# A lower bound from sets of anticommuting Pauli strings: one C–C σ bond and two unpaired electrons of triplet propionitrile

Triplet propionitrile (C₃H₅N, SMILES CCC#N, with its heavy atoms numbered from the left). Bond lengths in Å: C1–C2 1.52. We keep 4 electrons in 4 localized ROHF/cc-pVDZ orbitals of the triplet, and freeze the other 26. Filled in the mean field: 1 = σ(C1–C2). Half filled: 2 = sp(C3), 3 = p(N). Empty: 4 = σ*(C1–C2). Only the repulsion integrals that round to at least 30 millihartree in size are kept, and the mean field of the others is included in h.

H = Σ h_pq E_pq + ½ Σ (pq|rs) (E_pq E_rs − δ_qr E_ps), where E_pq = a†_p↑ a_q↑ + a†_p↓ a_q↓. It is defined by these rounded integrals, in units of 10 millihartree, with h_pq = h_qp and (pq|rs) = (qp|rs) = (rs|pq). Any others are zero.
h11 = −189, h22 = −136, h33 = −122, h44 = −94, h13 = 1, h14 = 6, h23 = 10, h34 = −1
(11|11) = 69, (11|22) = 26, (11|33) = 20, (11|44) = 63, (22|22) = 62, (22|33) = 33, (22|44) = 25, (33|33) = 67, (33|44) = 20, (44|44) = 62
(14|14) = 15
(22|14) = −3, (33|14) = −3

Proved bounds are rounded outwards, and the gaps between them come from the printed numbers. Means, estimates and other approximate numbers below are rounded one at a time, so a list of them can miss its exact total in the last digit, and one that shows as zero may just be small. The bounds and gains that are used to compare choices come from unrounded coefficients, so a proof with rounded ones can differ from them. Choices that are combined are tuned again together, so their gains do not simply add.

The aim is to bound the lowest energy E with two up and two down electrons from below, mainly by using which terms of H anticommute.

## Pauli strings

Give each spin orbital a qubit, and write a string as its 4 up qubits, a dot and its 4 down qubits. The Jordan–Wigner mapping turns an occupation into (1 − Z)/2, and a hop a†_p a_q + a†_q a_p into (XZ…ZX + YZ…ZY)/2, running from p to q. With fixed numbers of up and down electrons, exchanging X and Y in a half that has an even number of each, as all of ours do, leaves a string's mean unchanged, and so does exchanging the two halves, in a ground state that is even or odd under reversing all spins. So we may add up the coefficients of such equivalent strings, and later use whichever of them is convenient. Then E is the mean, in that ground state, of
−296.5 + 53 ZIII·IIII + 21 IZII·IIII + 15.5 IIZI·IIII − 37.5 IIIZ·IIII + 13 ZZII·IIII + 10 ZIZI·IIII + 24 ZIIZ·IIII + 17.25 ZIII·ZIII + 13 ZIII·IZII + 10 ZIII·IIZI + 31.5 ZIII·IIIZ + 16.5 IZZI·IIII + 12.5 IZIZ·IIII + 15.5 IZII·IZII + 16.5 IZII·IIZI + 12.5 IZII·IIIZ + 10 IIZZ·IIII + 16.75 IIZI·IIZI + 10 IIZI·IIIZ + 15.5 IIIZ·IIIZ + 2 XZXI·IIII + 3 XZIX·IIII + 3 XIZX·IIII + 3 XZZX·IZII + 3 XZZX·IIZI + 20 IXXI·IIII − 2 IIXX·IIII + 15 XZZX·XZZX

Each string P has P² = 1, so 1 ± P = (1 ± P)²/2 is a square. Bounding every string by itself gives E ≥ −296.5 − 422.5 = −719.

## A trial state

H is small enough to diagonalize numerically, so we use the ground state and its energy to choose a short trial state, allowing up to nine configurations and 36 determinants in all. For an upper bound, mix these configurations, where |2↑↓0⟩ means a†_1↑ a†_1↓ a†_2↑ a†_3↓ acting on the vacuum, and so on:
φ1 = |2↑↓0⟩ − |2↓↑0⟩
φ2 = |2200⟩
φ3 = |2020⟩
φ4 = |0↑↓2⟩ − |0↓↑2⟩
φ5 = |0202⟩
The determinant |2↑↓0⟩ has the energy −2·189 − 136 − 122 + 69 + 2·26 + 2·20 + 33 = −442. By the Slater–Condon rules, the lower triangle of ⟨φi|H + 442|φj⟩ is
φ1: 0
φ2: 20, 27
φ3: 20, 0, 36
φ4: 30, 0, 0, 362
φ5: 0, 15, 0, 20, 206
Take ψ = 50 φ1 − 27 φ2 − 21 φ3 − 4 φ4 + 2 φ5. Then ⟨ψ|H + 442|ψ⟩ = −67765 and ⟨ψ|ψ⟩ = 6206, so E ≤ −442 − 67765/6206 ≤ −452.91.

## Using the numbers of electrons

A term c P wastes |c| + c ⟨P⟩, which we work out, like the later slacks and sums of squares, from unrounded means. In ψ, the strings with only Z waste about 232.8, and the others waste 33.3. But the numbers of electrons are fixed, so
M↑ = ZIII·IIII + IZII·IIII + IIZI·IIII + IIIZ·IIII
is zero. So we can add ½ (M B + B M) for any B, which is the product M B without the pairs of strings that anticommute. Each string in B adds its coefficient to all its products with a single Z, so it can reduce several of them at once. We can also subtract a product (1 ± P)(1 ± P′) of commuting strings, which is a square, and wastes little if one factor nearly vanishes in ψ. We let B have a constant, each single Z and each hop with a nonzero (pq|rr), and allow every product in which P and P′ are single Z, or are ZZ that share a Z. We expect good multiples to cancel the strings whose signs are wrong for ψ, and to leave large ones with the right sign, as the next step will need those. To find the multiples, we don't use ψ, but look ahead, and tune them for a high bound together with sets of anticommuting strings of any size, with a small penalty on the products. We keep those multiples throughout, though others may suit single strings or pairs better. With multiples that were tuned numerically, together with anticommuting sets, adding
M↑ (−15.5 − 7.25 ZIII·IIII − 5.25 IZII·IIII − 2.75 IIZI·IIII − 7.25 IIIZ·IIII − 7.5 IIII·ZIII − 5.5 IIII·IZII − 2.5 IIII·IIZI − 7.5 IIII·IIIZ − 3 XZZX·IIII)
and subtracting
0.5(1 + ZIII·IIII)(1 + IZII·IIII) + 1.25(1 + ZIII·IIII)(1 + IIII·ZIII) + 2.25(1 + IZII·IIII)(1 + IIII·IZII) + 0.5(1 + IZII·IIII)(1 − IIII·IIIZ) + 7(1 − IIIZ·IIII)(1 − IIII·IIIZ) + 8.75(1 + ZIIZ·IIII)(1 + ZIII·ZIII) + (1 + ZIIZ·IIII)(1 + ZIII·IIIZ) + 7.75(1 + IZZI·IIII)(1 + IZII·IZII) + 0.75(1 + IZZI·IIII)(1 + IZII·IIZI)
leaves the constant −348.75 and these strings.

| string | coefficient | mean in ψ |
| --- | --- | --- |
| ZIII·IIII | 34.5 | −0.99 |
| IIIZ·IIII | −38.5 | 0.99 |
| ZIIZ·IIII | −0.25 | −1.00 |
| ZIII·ZIII | −0.25 | 1.00 |
| ZIII·IIIZ | 6.75 | −1.00 |
| IIZI·IIZI | 13.5 | −0.62 |
| XZXI·IIII | 2 | 0.00 |
| XZZX·IZII | 3 | 0.00 |
| XZZX·IIZI | 3 | 0.00 |
| IXXI·IIII | 20 | −0.78 |
| IIXX·IIII | −2 | 0.00 |
| XZZX·XZZX | 15 | −0.15 |

The products waste about 0.8. Now the strings with only Z waste about 6.5 and the others 27.3, and bounding each by itself gives E ≥ −348.75 − 138.75 = −487.5.

## Pairs of anticommuting strings

Two strings anticommute when the number of places at which they have different letters, neither of them I, is odd. If all the strings in A = Σ c P anticommute with each other, their cross terms cancel and A² = Σ c². So for any r ≥ √(Σ c²), r + A ≥ (r + A)²/2r ≥ 0, and the whole set costs r in place of Σ |c|. We take r to be that root, rounded up. A small term x that joins a large term z then adds only about x²/2z. So we expect a string whose mean is small to do best with a partner that is large and already has the right sign. A large string can be divided among several sets, and it is best divided in proportion to the sizes of its partners.

Searching numerically through the 31 inequivalent pairs for the best bound, and then dropping any that add little, gives these.

| set | r | slack in ψ |
| --- | --- | --- |
| 6.75 ZIII·IIIZ + 2 XZXI·IIII | 7.05 | 0.30 |
| −9.5 IIIZ·IIII + 3 XZZX·IZII | 9.97 | 0.58 |
| −9.5 IIIZ·IIII + 3 XZZX·IIZI | 9.97 | 0.58 |
| 13.5 IIZI·IIZI + 20 IXXI·IIII | 24.13 | 0.22 |
| −6.3 IIIZ·IIII − 2 IIXX·IIII | 6.61 | 0.38 |
| 34.5 ZIII·IIII + 10.9 XZZX·XZZX | 36.19 | 0.50 |
| −13.2 IIIZ·IIII + 4.1 XZZX·XZZX | 13.83 | 0.18 |

That leaves, outside any set,
−0.25 ZIIZ·IIII − 0.25 ZIII·ZIII
whose sizes add up to 0.5, with a slack of about 0.50 in ψ.
Hence E ≥ −348.75 − 7.05 − 9.97 − 9.97 − 24.13 − 6.61 − 36.19 − 13.83 − 0.5 = −457.

## Larger sets

The same square shows that the means of anticommuting strings obey the uncertainty relation Σ ⟨P⟩² ≤ 1. The bound above, with its best shares, would be reached if each string had the mean −c/r of its set, or ±1 outside any set. A larger set can help only if those means break the relation. Repeat the numerical search, with sets of any size. Its result includes five larger sets. The table has the three with the largest r, and for comparison four random sets, cut to their three largest strings. The last column is what each would add alone to the pairs' bound (computed, not proved).

| source | strings | means that reach the bound | their sum of squares | the same sum in ψ | gain |
| --- | --- | --- | --- | --- | --- |
| the search | ZIII·IIII, XZXI·IIII, XZZX·XZZX | −0.95, −0.28, −0.30 | 1.08 | 1.00 | 0.2 |
| the search | IIZI·IIZI, XZXI·IIII, IXXI·IIII, IIYY·IIII | −0.56, −0.28, −0.83, 0.30 | 1.17 | 0.99 | 0.7 |
| the search | IIIZ·IIII, IIXX·IIII, XZZX·XZZX | 0.95, 0.30, −0.30 | 1.09 | 1.00 | 0.5 |
| random | ZIII·IIII, XZXI·IIII, XZZX·IZII | −0.95, −0.28, −0.30 | 1.08 | 0.98 | 0.2 |
| random | IIIZ·IIII, XZZX·IZII, IIXX·IIII | 0.95, −0.30, 0.30 | 1.09 | 0.98 | 0.4 |
| random | ZIIZ·IIII, XZXI·IIII, IIYY·IIII | 1.00, −0.28, 0.30 | 1.17 | 1.00 | 0.0 |
| random | ZIII·IIIZ, XZZX·IIZI, IIII·IIXX | −0.96, −0.30, 0.30 | 1.10 | 1.00 | 0.1 |

In full, that search gives these sets.

| set | r | slack in ψ |
| --- | --- | --- |
| −10.4 IIIZ·IIII + 3 XZZX·IZII − 0.3 IIXX·IIII | 10.83 | 0.55 |
| −10.4 IIIZ·IIII + 3 XZZX·IIZI − 0.3 IIXX·IIII | 10.83 | 0.55 |
| 13.5 IIZI·IIZI + 0.8 XZXI·IIII + 20 IXXI·IIII − 0.8 IIYY·IIII | 24.16 | 0.25 |
| 34.5 ZIII·IIII + 1.2 XZXI·IIII + 9.9 XZZX·XZZX | 35.92 | 0.37 |
| −17.7 IIIZ·IIII − 0.6 IIXX·IIII + 5.1 XZZX·XZZX | 18.43 | 0.19 |

That leaves, outside any set,
−0.25 ZIIZ·IIII − 0.25 ZIII·ZIII + 6.75 ZIII·IIIZ
whose sizes add up to 7.25, with a slack of about 0.50 in ψ.
Hence E ≥ −348.75 − 10.83 − 10.83 − 24.16 − 35.92 − 18.43 − 7.25 = −456.17.

## Result

So −456.17 ≤ E ≤ −452.91 is proved for this Hamiltonian. The window is 3.26 wide (about 33 millihartree). Diagonalizing in floating point gives E ≈ −453.06, which isn't part of the proof.

# The same method for one C–C σ bond and two unpaired electrons of triplet propionitrile with its C1–C2 bond stretched to 2.15 Å

Triplet propionitrile (C₃H₅N, SMILES CCC#N, with its heavy atoms numbered from the left), with its C1–C2 bond stretched from 1.52 to 2.15 Å. We keep 4 electrons in 4 localized ROHF/cc-pVDZ orbitals of the triplet, and freeze the other 26. Filled in the mean field: 1 = σ(C1–C2). Half filled: 2 = sp(C3), 3 = p(N). Empty: 4 = σ*(C1–C2). Only the repulsion integrals that round to at least 30 millihartree in size are kept, and the mean field of the others is included in h.

H = Σ h_pq E_pq + ½ Σ (pq|rs) (E_pq E_rs − δ_qr E_ps), where E_pq = a†_p↑ a_q↑ + a†_p↓ a_q↓. It is defined by these rounded integrals, in units of 10 millihartree, with h_pq = h_qp and (pq|rs) = (qp|rs) = (rs|pq). Any others are zero.
h11 = −138, h22 = −132, h33 = −119, h44 = −103, h12 = −1, h13 = 3, h14 = 8, h23 = 10, h34 = −1
(11|11) = 49, (11|22) = 24, (11|33) = 19, (11|44) = 49, (22|22) = 62, (22|33) = 33, (22|44) = 24, (33|33) = 66, (33|44) = 19, (44|44) = 52
(14|14) = 15
(22|14) = −4, (33|13) = −3, (33|14) = −3

The aim is to bound the lowest energy E with two up and two down electrons from below, mainly by using which terms of H anticommute.

## Pauli strings

Give each spin orbital a qubit, and write a string as its 4 up qubits, a dot and its 4 down qubits. With fixed numbers of up and down electrons, exchanging X and Y in a half that has an even number of each, as all of ours do, leaves a string's mean unchanged, and so does exchanging the two halves, in a ground state that is even or odd under reversing all spins. So we may add up the coefficients of such equivalent strings, and later use whichever of them is convenient. Then E is the mean, in that ground state, of
−274.25 + 29 ZIII·IIII + 20 IZII·IIII + 15 IIZI·IIII − 7.5 IIIZ·IIII + 12 ZZII·IIII + 9.5 ZIZI·IIII + 17 ZIIZ·IIII + 12.25 ZIII·ZIII + 12 ZIII·IZII + 9.5 ZIII·IIZI + 24.5 ZIII·IIIZ + 16.5 IZZI·IIII + 12 IZIZ·IIII + 15.5 IZII·IZII + 16.5 IZII·IIZI + 12 IZII·IIIZ + 9.5 IIZZ·IIII + 16.5 IIZI·IIZI + 9.5 IIZI·IIIZ + 13 IIIZ·IIIZ − 2 XXII·IIII + 3 XZXI·IIII + 3 XZXI·IIZI + 3 XZIX·IIII + 4 XIZX·IIII + 2 XZZX·IIII + 4 XZZX·IZII + 3 XZZX·IIZI + 20 IXXI·IIII − 2 IIXX·IIII + 15 XZZX·XZZX

Bounding every string by itself gives E ≥ −274.25 − 350.25 = −624.5.

## A trial state

H is small enough to diagonalize numerically, so we use the ground state and its energy to choose a short trial state, allowing up to nine configurations and 36 determinants in all. For an upper bound, mix these configurations, where |2↑↓0⟩ means a†_1↑ a†_1↓ a†_2↑ a†_3↓ acting on the vacuum, and so on:
φ1 = |2↑↓0⟩ − |2↓↑0⟩
φ2 = |2200⟩
φ3 = |2020⟩
φ4 = |0↑↓2⟩ − |0↓↑2⟩
φ5 = |0202⟩
φ6 = |0022⟩
The determinant |2↑↓0⟩ has the energy −2·138 − 132 − 119 + 49 + 2·24 + 2·19 + 33 = −359. By the Slater–Condon rules, the lower triangle of ⟨φi|H + 359|φj⟩ is
φ1: 0
φ2: 20, 26
φ3: 20, 0, 36
φ4: 30, 0, 0, 146
φ5: 0, 15, 0, 20, 99
φ6: 0, 0, 15, 20, 0, 109
Take ψ = 20 φ1 − 11 φ2 − 9 φ3 − 4 φ4 + 2 φ5 + 2 φ6. Then ⟨ψ|H + 359|ψ⟩ = −13410 and ⟨ψ|ψ⟩ = 1042, so E ≤ −359 − 13410/1042 ≤ −371.86.

## Using the numbers of electrons

A term c P wastes |c| + c ⟨P⟩, which we work out, like the later slacks and sums of squares, from unrounded means. In ψ, the strings with only Z waste about 213.4, and the others waste 39.3. But the numbers of electrons are fixed, so
M↑ = ZIII·IIII + IZII·IIII + IIZI·IIII + IIIZ·IIII
is zero. So we can add ½ (M B + B M) for any B, which is the product M B without the pairs of strings that anticommute. With multiples that were tuned numerically, together with anticommuting sets, adding
M↑ (−15 − 5 ZIII·IIII − 7 IZII·IIII − 4.5 IIZI·IIII − 5 IIIZ·IIII − 5.25 IIII·ZIII − 7.25 IIII·IZII − 4.25 IIII·IIZI − 5.75 IIII·IIIZ − 3 XZZX·IIII)
and subtracting
2(1 + IZII·IIII)(1 + IIII·IZII) + (1 + IZII·IIII)(1 − IIII·IIIZ) + 7.25(1 − IIIZ·IIII)(1 − IIII·IIIZ) + 7(1 + ZIIZ·IIII)(1 + ZIII·ZIII) + 5(1 + IZZI·IIII)(1 + IZII·IZII)
leaves the constant −318 and these strings.

| string | coefficient | mean in ψ |
| --- | --- | --- |
| ZIII·IIII | 14 | −0.92 |
| IIIZ·IIII | −7 | 0.92 |
| ZIII·IZII | −0.5 | 0.04 |
| ZIII·IIIZ | 6.5 | −1.00 |
| IZII·IZII | 1.25 | −0.60 |
| IIZI·IIZI | 12.25 | −0.60 |
| IIZI·IIIZ | −0.5 | 0.04 |
| XXII·IIII | −2 | 0.00 |
| XZXI·IIII | 3 | 0.00 |
| XZXI·IIZI | 3 | 0.00 |
| XIZX·IIII | 1 | 0.00 |
| XZZX·IIII | 2 | 0.00 |
| XZZX·IZII | 4 | 0.00 |
| XZZX·IIZI | 3 | 0.00 |
| IXXI·IIII | 20 | −0.80 |
| IIXX·IIII | −2 | 0.00 |
| XZZX·XZZX | 15 | −0.38 |

The products waste about 1.8. Now the strings with only Z waste about 8.0 and the others 33.3, and bounding each by itself gives E ≥ −318 − 97 = −415.

## Pairs of anticommuting strings

Searching numerically through the 78 inequivalent pairs for the best bound, and then dropping any that add little, gives these.

| set | r | slack in ψ |
| --- | --- | --- |
| 2.6 ZIII·IIIZ − 2 XXII·IIII | 3.29 | 0.69 |
| 1.3 ZIII·IIIZ + YIZY·IIII | 1.65 | 0.35 |
| 2.6 ZIII·IIIZ + 2 XZZX·IIII | 3.29 | 0.69 |
| 3.8 ZIII·IIII + 4 XZZX·IZII | 5.52 | 2.01 |
| −2.9 IIIZ·IIII + 3 XZZX·IIZI | 4.18 | 1.50 |
| 10.45 IIZI·IIZI + 11.8 IXXI·IIII | 15.77 | 0.11 |
| 3 XZXI·IIII + 3.4 IXXI·IIII | 4.54 | 1.83 |
| 1.25 IZII·IZII + 1.4 IYYI·IIII | 1.88 | 0.02 |
| 1.8 IIZI·IIZI − 2 IIYY·IIII | 2.7 | 1.63 |
| 3 XZXI·IIZI + 3.4 IIII·IXXI | 4.54 | 1.83 |
| 10.2 ZIII·IIII + 10.7 XZZX·XZZX | 14.79 | 1.27 |
| −4.1 IIIZ·IIII + 4.3 XZZX·XZZX | 5.95 | 0.51 |

That leaves, outside any set,
−0.5 ZIII·IZII − 0.5 IIZI·IIIZ
whose sizes add up to 1, with a slack of about 0.96 in ψ.
Hence E ≥ −318 − 3.29 − 1.65 − 3.29 − 5.52 − 4.18 − 15.77 − 4.54 − 1.88 − 2.7 − 4.54 − 14.79 − 5.95 − 1 = −387.1.

## Larger sets

Repeat the numerical search, with sets of any size. Its result includes ten larger sets. The table has the three with the largest r, and for comparison four random sets, cut to their three largest strings. The last column is what each would add alone to the pairs' bound (computed, not proved).

| source | strings | means that reach the bound | their sum of squares | the same sum in ψ | gain |
| --- | --- | --- | --- | --- | --- |
| the search | IIZI·IIZI, XZXI·IIII, IXXI·IIII, IIYY·IIII, IIZI·XZXI | −0.66, −0.66, −0.75, 0.75, −0.66 | 2.44 | 0.99 | 4.8 |
| the search | ZIII·IIII, XXII·IIII, XZXI·IIII, XZZX·XZZX | −0.69, 0.61, −0.66, −0.72 | 1.81 | 1.00 | 2.5 |
| the search | ZIII·IIII, XXII·IIII, XZXI·IIZI, XZZX·XZZX | −0.69, 0.61, −0.66, −0.72 | 1.81 | 1.00 | 2.5 |
| random | ZIII·IIII, XZXI·IIZI, XZZX·IIZI | −0.69, −0.66, −0.72 | 1.44 | 0.85 | 1.0 |
| random | IIIZ·IIII, IIXX·IIII, XZZX·XZZX | 0.69, 0.75, −0.72 | 1.56 | 1.00 | 1.2 |
| random | XXII·IIII, XZXI·IIII, XZZX·IIII | 0.61, −0.66, −0.61 | 1.18 | 0.00 | 0.0 |
| random | XZXI·IIII, IIZI·XZXI, XZZX·XZZX | −0.66, −0.66, −0.72 | 1.40 | 0.15 | 0.5 |

In full, that search gives these sets.

| set | r | slack in ψ |
| --- | --- | --- |
| 2.5 ZIII·IIIZ − 0.2 XXII·IIII + 0.3 XZXI·IIZI + 2 XZZX·IIII | 3.23 | 0.73 |
| ZIII·IIII − 0.1 XXII·IIII + 0.1 XZXI·IIII + 0.8 XZZX·IZII | 1.29 | 0.37 |
| 4 ZIII·IIIZ − 0.4 XXII·IIII + 0.4 XZXI·IIII + 3.2 XZZX·IZII | 5.16 | 1.16 |
| 1.25 IZII·IZII − 0.1 XXII·IIII + 1.5 IYYI·IIII | 1.96 | 0.02 |
| −1.3 IIIZ·IIII + XIZX·IIII − 0.1 IIXX·IIII | 1.65 | 0.45 |
| 12.25 IIZI·IIZI + 1.7 XZXI·IIII + 14.9 IXXI·IIII − 1.4 IIYY·IIII + 1.6 IIZI·XZXI | 19.49 | 0.28 |
| −0.5 ZIII·IZII + 0.4 XZXI·IIZI + 3 XZZX·IIZI + 3.6 IIII·IXXI | 4.73 | 1.84 |
| 7.1 ZIII·IIII − 0.7 XXII·IIII + 0.8 XZXI·IIII + 5.7 XZZX·XZZX | 9.17 | 0.43 |
| 5.9 ZIII·IIII − 0.5 XXII·IIII + 0.7 XZXI·IIZI + 4.7 XZZX·XZZX | 7.6 | 0.35 |
| −5.7 IIIZ·IIII − 0.5 IIXX·IIII + 4.6 XZZX·XZZX | 7.35 | 0.32 |

That leaves, outside any set,
−0.5 IIZI·IIIZ
whose sizes add up to 0.5, with a slack of about 0.48 in ψ.
Hence E ≥ −318 − 3.23 − 1.29 − 5.16 − 1.96 − 1.65 − 19.49 − 4.73 − 9.17 − 7.6 − 7.35 − 0.5 = −380.13.

## Result

So −380.13 ≤ E ≤ −371.86 is proved for this Hamiltonian. The window is 8.27 wide (about 83 millihartree). Diagonalizing in floating point gives E ≈ −371.94, which isn't part of the proof.

# The same method for one C–C σ bond and two unpaired electrons of triplet propionitrile with its C1–C2 bond stretched to 2.60 Å

Triplet propionitrile (C₃H₅N, SMILES CCC#N, with its heavy atoms numbered from the left), with its C1–C2 bond stretched from 1.52 to 2.60 Å. We keep 4 electrons in 4 localized ROHF/cc-pVDZ orbitals of the triplet, and freeze the other 26. Filled in the mean field: 1 = σ(C1–C2). Half filled: 2 = sp(C3), 3 = p(N). Empty: 4 = σ*(C1–C2). Only the repulsion integrals that round to at least 30 millihartree in size are kept, and the mean field of the others is included in h.

H = Σ h_pq E_pq + ½ Σ (pq|rs) (E_pq E_rs − δ_qr E_ps), where E_pq = a†_p↑ a_q↑ + a†_p↓ a_q↓. It is defined by these rounded integrals, in units of 10 millihartree, with h_pq = h_qp and (pq|rs) = (qp|rs) = (rs|pq). Any others are zero.
h11 = −122, h22 = −130, h33 = −118, h44 = −100, h12 = −3, h13 = 4, h14 = 9, h23 = 10
(11|11) = 42, (11|22) = 23, (11|33) = 19, (11|44) = 42, (22|22) = 62, (22|33) = 33, (22|44) = 22, (33|33) = 66, (33|44) = 19, (44|44) = 47
(14|14) = 15
(22|12) = 3, (22|14) = −5, (33|13) = −4, (33|14) = −4, (33|34) = −3

The aim is to bound the lowest energy E with two up and two down electrons from below, mainly by using which terms of H anticommute.

## Pauli strings

Give each spin orbital a qubit, and write a string as its 4 up qubits, a dot and its 4 down qubits. With fixed numbers of up and down electrons, exchanging X and Y in a half that has an even number of each, as all of ours do, leaves a string's mean unchanged, and so does exchanging the two halves, in a ground state that is even or odd under reversing all spins. So we may add up the coefficients of such equivalent strings, and later use whichever of them is convenient. Then E is the mean, in that ground state, of
−265.25 + 24.5 ZIII·IIII + 21 IZII·IIII + 14 IIZI·IIII + IIIZ·IIII + 11.5 ZZII·IIII + 9.5 ZIZI·IIII + 13.5 ZIIZ·IIII + 10.5 ZIII·ZIII + 11.5 ZIII·IZII + 9.5 ZIII·IIZI + 21 ZIII·IIIZ + 16.5 IZZI·IIII + 11 IZIZ·IIII + 15.5 IZII·IZII + 16.5 IZII·IIZI + 11 IZII·IIIZ + 9.5 IIZZ·IIII + 16.5 IIZI·IIZI + 9.5 IIZI·IIIZ + 11.75 IIIZ·IIIZ − 3 XXII·IIII − 3 XXII·IZII + 4 XZXI·IIII + 4 XZXI·IIZI + 4 XZIX·IIII + 5 XIZX·IIII + 5 XZZX·IZII + 4 XZZX·IIZI + 20 IXXI·IIII − 3 IIXX·IIII + 3 IIXX·IIZI + 15 XZZX·XZZX

Bounding every string by itself gives E ≥ −265.25 − 338.25 = −603.5.

## A trial state

H is small enough to diagonalize numerically, so we use the ground state and its energy to choose a short trial state, allowing up to nine configurations and 36 determinants in all. For an upper bound, mix these configurations, where |2↑↓0⟩ means a†_1↑ a†_1↓ a†_2↑ a†_3↓ acting on the vacuum, and so on:
φ1 = |2↑↓0⟩ − |2↓↑0⟩
φ2 = |2200⟩
φ3 = |2020⟩
φ4 = |0↑↓2⟩ − |0↓↑2⟩
φ5 = |0202⟩
φ6 = |0022⟩
The determinant |2↑↓0⟩ has the energy −2·122 − 130 − 118 + 42 + 2·23 + 2·19 + 33 = −333. By the Slater–Condon rules, the lower triangle of ⟨φi|H + 333|φj⟩ is
φ1: 0
φ2: 20, 25
φ3: 20, 0, 37
φ4: 30, 0, 0, 94
φ5: 0, 15, 0, 20, 70
φ6: 0, 0, 15, 20, 0, 86
Take ψ = 20 φ1 − 11 φ2 − 8 φ3 − 6 φ4 + 3 φ5 + 2 φ6. Then ⟨ψ|H + 333|ψ⟩ = −15319 and ⟨ψ|ψ⟩ = 1070, so E ≤ −333 − 15319/1070 ≤ −347.31.

## Using the numbers of electrons

A term c P wastes |c| + c ⟨P⟩, which we work out, like the later slacks and sums of squares, from unrounded means. In ψ, the strings with only Z waste about 206.6, and the others waste 49.6. But the numbers of electrons are fixed, so
M↑ = ZIII·IIII + IZII·IIII + IIZI·IIII + IIIZ·IIII
is zero. So we can add ½ (M B + B M) for any B, which is the product M B without the pairs of strings that anticommute. With multiples that were tuned numerically, together with anticommuting sets, adding
M↑ (−14 − 4.75 ZIII·IIII − 6.25 IZII·IIII − 4.75 IIZI·IIII − 4.75 IIIZ·IIII − 6.25 IIII·ZIII − 8 IIII·IZII − 3.25 IIII·IIZI − 7.5 IIII·IIIZ − 4 XZZX·IIII)
and subtracting
0.5(1 + ZIII·IIII)(1 + IZII·IIII) + (1 + IZII·IIII)(1 + IIII·IZII) + 4.25(1 + IZII·IIII)(1 − IIII·IIIZ) + 4.25(1 − IIIZ·IIII)(1 − IIII·IIIZ) + 4(1 + ZIIZ·IIII)(1 + ZIII·ZIII) + 5.25(1 + IZZI·IIII)(1 + IZII·IZII)
leaves the constant −305 and these strings.

| string | coefficient | mean in ψ |
| --- | --- | --- |
| ZIII·IIII | 10 | −0.84 |
| IZII·IIII | 0.25 | −0.06 |
| IIIZ·IIII | −0.25 | 0.84 |
| ZIII·ZIII | 0.25 | 1.00 |
| ZIII·IZII | −2.75 | 0.05 |
| ZIII·IIIZ | 3.25 | −1.00 |
| IZZI·IIII | 0.25 | −1.00 |
| IZII·IZII | 1.25 | −0.63 |
| IZII·IIIZ | −0.25 | −0.05 |
| IIZI·IIZI | 13.25 | −0.63 |
| IIZI·IIIZ | −1.25 | 0.05 |
| XXII·IIII | −3 | 0.00 |
| XXII·IZII | −3 | 0.00 |
| XZXI·IIII | 4 | 0.00 |
| XZXI·IIZI | 4 | 0.00 |
| XIZX·IIII | 1 | 0.00 |
| XZZX·IZII | 5 | 0.00 |
| XZZX·IIZI | 4 | 0.00 |
| IXXI·IIII | 20 | −0.77 |
| IIXX·IIII | −3 | 0.00 |
| IIXX·IIZI | 3 | 0.00 |
| XZZX·XZZX | 15 | −0.54 |

The products waste about 2.3. Now the strings with only Z waste about 11.8 and the others 41.6, and bounding each by itself gives E ≥ −305 − 98 = −403.

## Pairs of anticommuting strings

Searching numerically through the 118 inequivalent pairs for the best bound, and then dropping any that add little, gives these.

| set | r | slack in ψ |
| --- | --- | --- |
| 2.55 ZIII·IIIZ + 4 XZXI·IIZI | 4.75 | 2.20 |
| 0.7 ZIII·IIIZ + YIZY·IIII | 1.23 | 0.53 |
| 5.6 ZIII·IIII + 5 XZZX·IZII | 7.51 | 2.80 |
| 4.4 ZIII·IIII + 4 XZZX·IIZI | 5.95 | 2.25 |
| 13.25 IIZI·IIZI + 14.2 IXXI·IIII | 19.43 | 0.20 |
| −1.25 IIZI·IIIZ + 1.3 IXXI·IIII | 1.81 | 0.75 |
| 1.25 IZII·IZII + 1.3 IYYI·IIII | 1.81 | 0.03 |
| 3.2 IXXI·IIII − 3 IIYY·IIII | 4.39 | 1.94 |
| −2.75 ZIII·IZII + 2.6 XZZX·XZZX | 3.79 | 2.25 |
| −3 XXII·IIII + 2.9 XZZX·XZZX | 4.18 | 2.61 |
| −3 XXII·IZII + 2.9 XZZX·XZZX | 4.18 | 2.61 |
| 4 XZXI·IIII + 3.7 XZZX·XZZX | 5.45 | 3.45 |
| 3 IIXX·IIZI + 2.9 XZZX·XZZX | 4.18 | 2.61 |

That leaves, outside any set,
0.25 IZII·IIII − 0.25 IIIZ·IIII + 0.25 ZIII·ZIII + 0.25 IZZI·IIII − 0.25 IZII·IIIZ
whose sizes add up to 1.25, with a slack of about 1.04 in ψ.
Hence E ≥ −305 − 4.75 − 1.23 − 7.51 − 5.95 − 19.43 − 1.81 − 1.81 − 4.39 − 3.79 − 4.18 − 4.18 − 5.45 − 4.18 − 1.25 = −374.91.

## Larger sets

Repeat the numerical search, with sets of any size. Its result includes seven larger sets. The table has the three with the largest r, and for comparison four random sets, cut to their three largest strings. The last column is what each would add alone to the pairs' bound (computed, not proved).

| source | strings | means that reach the bound | their sum of squares | the same sum in ψ | gain |
| --- | --- | --- | --- | --- | --- |
| the search | IIZI·IIZI, XZXI·IIII, IXXI·IIII, IIYY·IIII, IIZI·XZXI, IIZI·IIYY | −0.68, −0.72, −0.73, 0.68, −0.84, −0.72 | 3.22 | 0.98 | 7.8 |
| the search | ZIII·IIII, XXII·IZII, XZXI·IIZI, XZZX·XZZX | −0.74, 0.72, −0.84, −0.69 | 2.26 | 1.00 | 2.7 |
| the search | ZIII·IZII, XXII·IZII, XZZX·IZII, IIII·XXII, IIII·IYYI | 0.72, 0.72, −0.67, 0.72, −0.73 | 2.55 | 0.59 | 2.7 |
| random | ZIII·IIII, XZXI·IIII, XZZX·XZZX | −0.74, −0.72, −0.69 | 1.55 | 1.00 | 1.4 |
| random | ZIII·ZIII, XZXI·IIII, XIZX·IIII | −1.00, −0.72, −0.84 | 2.23 | 1.00 | 0.3 |
| random | ZIII·IIIZ, IZII·XZZX, IIII·IIXX | −0.54, −0.67, 0.68 | 1.21 | 1.00 | 0.1 |
| random | XXII·IIII, XZXI·IIZI, XZZX·IZII | 0.72, −0.84, −0.67 | 1.67 | 0.00 | 0.8 |

In full, that search gives these sets.

| set | r | slack in ψ |
| --- | --- | --- |
| 1.1 ZIII·IIIZ − 0.2 XXII·IZII + YIZY·IIII | 1.5 | 0.40 |
| 2.15 ZIII·IIIZ − 0.7 XXII·IIII + 0.3 XZXI·IIZI + 1.8 XZZX·IIZI | 2.91 | 0.76 |
| 1.25 IZII·IZII − 0.4 XXII·IIII + 1.1 IYYI·IIII − 0.2 IZII·XXII | 1.73 | 0.10 |
| −2.75 ZIII·IZII − 0.8 XXII·IZII + 5 XZZX·IZII − 1.9 IIII·XXII + 5 IIII·IYYI | 7.87 | 3.90 |
| −1.25 IIZI·IIIZ + 0.6 XZXI·IIII + 2.2 IXXI·IIII − 0.5 IIYY·IIII + 2.2 IIZI·XZZX + 0.5 IIZI·IIXX | 3.48 | 1.73 |
| 13.25 IIZI·IIZI + 3.4 XZXI·IIII + 11.7 IXXI·IIII − 2.5 IIYY·IIII + 1.9 IIZI·XZXI + 2.5 IIZI·IIYY | 18.45 | 1.14 |
| 10 ZIII·IIII − 1.8 XXII·IZII + 1.8 XZXI·IIZI + 15 XZZX·XZZX | 18.21 | 1.70 |

That leaves, outside any set,
0.25 IZII·IIII − 0.25 IIIZ·IIII + 0.25 ZIII·ZIII + 0.25 IZZI·IIII − 0.25 IZII·IIIZ
whose sizes add up to 1.25, with a slack of about 1.04 in ψ.
Hence E ≥ −305 − 1.5 − 2.91 − 1.73 − 7.87 − 3.48 − 18.45 − 18.21 − 1.25 = −360.4.

## Result

So −360.40 ≤ E ≤ −347.31 is proved for this Hamiltonian. The window is 13.09 wide (about 131 millihartree). Diagonalizing in floating point gives E ≈ −347.53, which isn't part of the proof.